The order of levels in a quadratic-plus-quartic potential in three dimensions

(a) A particle in three dimensions has H = −∇² + V with V = r⁴/2 + r² (ħ²/2m = 1). Let E(n, ℓ) be the level with n radial nodes and angular momentum ℓ ≥ 0. Place E(1, 1) among the nodeless levels E(0, ℓ).
(b) As in (a), with V = r⁴/2 + 9r².

Bounds are rounded outwards (lower ones down, upper ones up). Percentages come from the rounded numbers as printed.

(a) Sector ℓ = 1. Writing ψ = rYf(r), with Y a spherical harmonic, makes f a radial function in 5 dimensions, with ∇²f = f″ + 4f′/r and weight r⁴. The harmonic potential V₀ = 49r²/16 has levels eₙ = (7/4)(4n + 5). Since
  V − V₀ + 13/6 = r⁴/2 − 33r²/16 + 13/6 = (1/2)(r² − 33/16)² + 61/1536 ≥ 0
min–max gives E(1, 1) ≥ 63/4 − 13/6 = 163/12.

Take φ = e^(−r²) and the orthogonal χ = (r² − 5/4)φ. Matrix elements are taken as (g, Hh) = ∫(g′h′ + Vgh). Averaging over the normalized φ², ⟨rⁿ⁺²⟩/⟨rⁿ⟩ = (n + 5)/4, so ⟨r²⟩ = 5/4, ⟨r⁴⟩ = 35/16, ⟨r⁶⟩ = 315/64 and ⟨r⁸⟩ = 3465/256. Then
  (φ, Hφ) = ⟨r⁴/2 + 5r²⟩ = 35/32 + 25/4 = 235/32
  (φ, Hχ) = ⟨r⁶/2 + 35r⁴/8 − 41r²/4⟩ = 315/128 + 1225/128 − 205/16 = −25/32
  (χ, Hχ) = ⟨r⁸/2 + 15r⁶/4 − 631r⁴/32 + 349r²/16⟩ = 3465/512 + 4725/256 − 22085/512 + 1745/64 = 2395/256
  ‖χ‖² = ⟨r⁴ − 5r²/2 + 25/16⟩ = 35/16 − 25/8 + 25/16 = 5/8
The Ritz values solve (E − 235/32)(E − 479/32) = 125/128, so E(0, 1) ≤ 357/32 − √((61/16)² + 125/128) < 7.22 and E(1, 1) ≤ 357/32 + √((61/16)² + 125/128) < 15.10.

Sector ℓ = 2, where ψ = r²f(r) times a harmonic and the weight is r⁶. The state f = e^(−ar²/2) has ⟨rⁿ⁺²⟩/⟨rⁿ⟩ = (n + 7)/(2a), and kinetic energy 7a/2. So ⟨H⟩ = 7a/2 + 63/(8a²) + 7/(2a), which has a minimum near a = 1.85, and a = 2 gives E(0, 2) ≤ 7 + 63/32 + 7/4 = 343/32 < 10.72.

Sector ℓ = 4, where ψ = r⁴f(r) times a harmonic and the weight is r¹⁰. Here H ≥ inf U with U = V + div W − W² and div W = W′ + 10W/r. For W = 2r,
  div W = 22 and W² = 4r²
  U = r⁴/2 − 3r² + 22
  U − 35/2 = r⁴/2 − 3r² + 9/2 = (1/2)(r² − 3)² ≥ 0
so E(0, 4) ≥ 35/2 = 17.5.

So E(0, 2) < E(1, 1) < E(0, 4), with 13.58 ≤ E(1, 1) ≤ 15.10, a width of 20% of its numerical height above E(0, 1). These bounds don't place E(0, 3). Numerically (uncertified), E(1, 1) ≈ 14.994, E(0, 1) ≈ 7.204, E(0, 2) ≈ 10.631, E(0, 3) ≈ 14.293 and E(0, 4) ≈ 18.160.

(b) Sector ℓ = 1. Writing ψ = rYf(r), with Y a spherical harmonic, makes f a radial function in 5 dimensions, with ∇²f = f″ + 4f′/r and weight r⁴. The harmonic potential V₀ = 169r²/16 has levels eₙ = (13/4)(4n + 5). Since
  V − V₀ + 5/4 = r⁴/2 − 25r²/16 + 5/4 = (1/2)(r² − 25/16)² + 15/512 ≥ 0
min–max gives E(1, 1) ≥ 117/4 − 5/4 = 28.

Take φ = e^(−5r²/3) and the orthogonal χ = (r² − 3/4)φ. Averaging over the normalized φ², ⟨rⁿ⁺²⟩/⟨rⁿ⟩ = 3(n + 5)/20, so ⟨r²⟩ = 3/4, ⟨r⁴⟩ = 63/80, ⟨r⁶⟩ = 1701/1600 and ⟨r⁸⟩ = 56133/32000. Then
  (φ, Hφ) = ⟨r⁴/2 + 181r²/9⟩ = 63/160 + 181/12 = 7429/480
  (φ, Hχ) = ⟨r⁶/2 + 1421r⁴/72 − 87r²/4⟩ = 1701/3200 + 9947/640 − 261/16 = −191/800
  (χ, Hχ) = ⟨r⁸/2 + 697r⁶/36 − 1383r⁴/32 + 405r²/16⟩ = 56133/64000 + 131733/6400 − 87129/2560 + 1215/64 = 205119/32000
  ‖χ‖² = ⟨r⁴ − 3r²/2 + 9/16⟩ = 63/80 − 9/8 + 9/16 = 9/40
The Ritz values solve (E − 7429/480)(E − 22791/800) = 36481/144000, so E(0, 1) ≤ 52759/2400 − √((7807/1200)² + 36481/144000) < 15.46 and E(1, 1) ≤ 52759/2400 + √((7807/1200)² + 36481/144000) < 28.51.

Sector ℓ = 2, where ψ = r²f(r) times a harmonic and the weight is r⁶. The state f = e^(−ar²/2) has ⟨rⁿ⁺²⟩/⟨rⁿ⟩ = (n + 7)/(2a), and kinetic energy 7a/2. So ⟨H⟩ = 7a/2 + 63/(8a²) + 63/(2a), which has a minimum near a = 3.22, and a = 3 gives E(0, 2) ≤ 21/2 + 7/8 + 21/2 = 175/8 < 21.88.

Sector ℓ = 4, where ψ = r⁴f(r) times a harmonic and the weight is r¹⁰. Here H ≥ inf U with U = V + div W − W² and div W = W′ + 10W/r. For W = 10r/3,
  div W = 110/3 and W² = 100r²/9
  U = r⁴/2 − 19r²/9 + 110/3
  U − 172/5 = r⁴/2 − 19r²/9 + 34/15 = (1/2)(r² − 19/9)² + 31/810 ≥ 0
so E(0, 4) ≥ 172/5 = 34.4.

So E(0, 2) < E(1, 1) < E(0, 4), with 28.00 ≤ E(1, 1) ≤ 28.51, a width of 3.9% of its numerical height above E(0, 1). These bounds don't place E(0, 3). Numerically (uncertified), E(1, 1) ≈ 28.491, E(0, 1) ≈ 15.456, E(0, 2) ≈ 21.809, E(0, 3) ≈ 28.254 and E(0, 4) ≈ 34.786.